Closed-form bounds for a C₁₉H₁₅ radical with three hexagons in the Hubbard model

The molecule is C₁₉H₁₅, with the SMILES C=Cc1ccc2cc([CH]c3ccccc3)ccc2c1. Its 19 carbons, numbered in that order, have one π orbital each, and the 21 bonds are 1–2–…–15, 16–17–18–19, 3–19, 6–18, 8–16 and 10–15. The Hamiltonian is H = −t Σ hᵢⱼ + U Σ nᵢ↑nᵢ↓, where hᵢⱼ = Σσ (c†ᵢσ cⱼσ + h.c.) hops along a bond. Here t = 1 and U = 4, so energies are in units of t.

We bracket E₀, the lowest energy of this finite lattice model with 19 π electrons, from the bond graph and its spectrum. Working figures are rounded, while bounds come from interval arithmetic.

Bounds are rounded outwards (lower ones down, upper ones up), and working figures to the nearest. Gaps and percentages come from the printed bounds, and a percentage after “at least” is rounded down.

The graph is bipartite, with the 10 atoms 1, 3, 5, 7, 9, 11, 13, 15, 16 and 18 on one sublattice and nine on the other, so by Lieb's theorem the ground state has spin 1/2. Its adjacency matrix A has one zero eigenvalue, and the others are ±x, where y = x² solves y⁹ − 21y⁸ + 182y⁷ − 850y⁶ + 2348y⁵ − 3966y⁴ + 4083y³ − 2460y² + 782y − 99 = 0. So x = 2.384, 2.150, 1.872, 1.480, 1.341, 1.100, 1, 0.795 and 0.598. Dropping the repulsion gives E₀ ≥ −2Σx ≥ −25.440.

At half filling the repulsion equals 2Σ(nᵢ − 1)². Give each atom all of its repulsion and half of each hop. Its d neighbours act as one orbital with hopping √d/2, so that star's lowest energy is 1 − √(1 + d). With one of degree 1, 13 of degree 2 and five of degree 3, E₀ ≥ −0.4143 − 13×0.7321 − 5×1.0000 = −14.9316.

Langer and Mattis's bound splits H − 19 by spin, into two copies of Tσ + Σsᵢ(nᵢσ − ½), where Tσ is one spin's hopping and sᵢ = 2nᵢ,−σ − 1 = ±1 is conserved. With s the diagonal matrix of those signs, each is at least −½tr√(A² + 1 − (As + sA)). Changing sign on one sublattice reverses only the last term, so by concavity it can be dropped:
E₀ ≥ 19 − tr√(A² + 1) ≈ 19 − 2(2.585 + 2.371 + 2.122 + 1.786 + 1.673 + 1.487 + 1.414 + 1.278 + 1.165) − 1 = −13.762, and the certified bound is E₀ ≥ −13.763.

Counting closed walks avoids the eigenvalues. From tr A² = 42, Jensen's inequality gives E₀ ≥ 19 − 19√(42/19 + 1) ≥ −15.045. The graph has 21 bonds, 28 two-bond paths, 36 three-bond paths, five three-armed stars and three 6-cycles, so tr A⁴ = 2×21 + 4×28 = 154 and tr A⁶ = 2×21 + 12×28 + 6×36 + 12×5 + 12×3 = 690. The Gauss rule with these moments of y = x² has nodes at the roots of 581y² − 3321y + 2632, 0.9506 and 4.7654, with weights 12.7249 and 6.2751. It can only overestimate √(y + 1), whose fourth derivative is negative, so E₀ ≥ −13.840, which recovers 94% of the 1.282 that Jensen lost.

For upper bounds, let the two spins fill the negative levels of −A with opposite staggered potentials ±Δ. At Δ = 1.5, with ω = √(x² + Δ²), each eigenvalue ±x contributes −x²/ω to the hopping energy and Δ/ω to the total staggered moment.

x | eigenvalues | ω | x²/ω | Δ/ω
2.384 | 2 | 2.817 | 2.018 | 0.532
2.150 | 2 | 2.622 | 1.763 | 0.572
1.872 | 2 | 2.399 | 1.461 | 0.625
1.480 | 2 | 2.107 | 1.040 | 0.712
1.341 | 2 | 2.012 | 0.894 | 0.746
1.100 | 2 | 1.860 | 0.651 | 0.806
1.000 | 2 | 1.803 | 0.555 | 0.832
0.795 | 2 | 1.698 | 0.372 | 0.883
0.598 | 2 | 1.615 | 0.221 | 0.929
0.000 | 1 | 1.500 | 0.000 | 1.000

The hopping energy is −17.950, and the moment per atom is m = 0.7513. Each atom's double occupancy is (1 − mᵢ²)/4, and uneven moments only lower the total, so this spin-density wave's repulsion is at most 19(1 − m²) ≈ 8.275, and E₀ ≤ −9.675. A self-consistent unrestricted determinant reaches −9.718, with |n↑ − n↓| = 0.87 (1), 0.79 (9), 0.78 (7, 19), 0.77 (2, 4, 5, 11, 15, 16, 17), 0.76 (12, 13, 14) and 0.67 (3, 6, 8, 10, 18) on the atoms in brackets.

A product of singlets puts the six-electron ground state on the hexagons {3, 4, 5, 6, 18, 19} and {10, 11, 12, 13, 14, 15} (at most −3.6687 each) and the two-electron one on 1–2, 8–9 and 16–17 (2 − √8 = −0.8284 each), and leaves one electron on atom 7. The other six bonds average to zero, so E₀ ≤ −9.822.

With the product of singlets, −13.763 ≤ E₀ ≤ −9.822, a gap of 40% of that state's binding energy from separate atoms. A matrix-product state of bond dimension 200 reaches −11.878, so at least 52% of that gap is on the upper side. Redoing the closed-form constructions at other U gives:

U | E₀ ≥ | ≤ spin-density wave | ≤ product of singlets | gap to the best of these
0.5 | −23.309 | −23.070 | −19.847 | 1.0%
1 | −21.411 | −20.711 | −17.886 | 3.4%
2 | −18.239 | −16.064 | −14.527 | 14%
8 | −8.885 | −5.134 | −5.512 | 61%
16 | −4.985 | −2.610 | −2.859 | 74%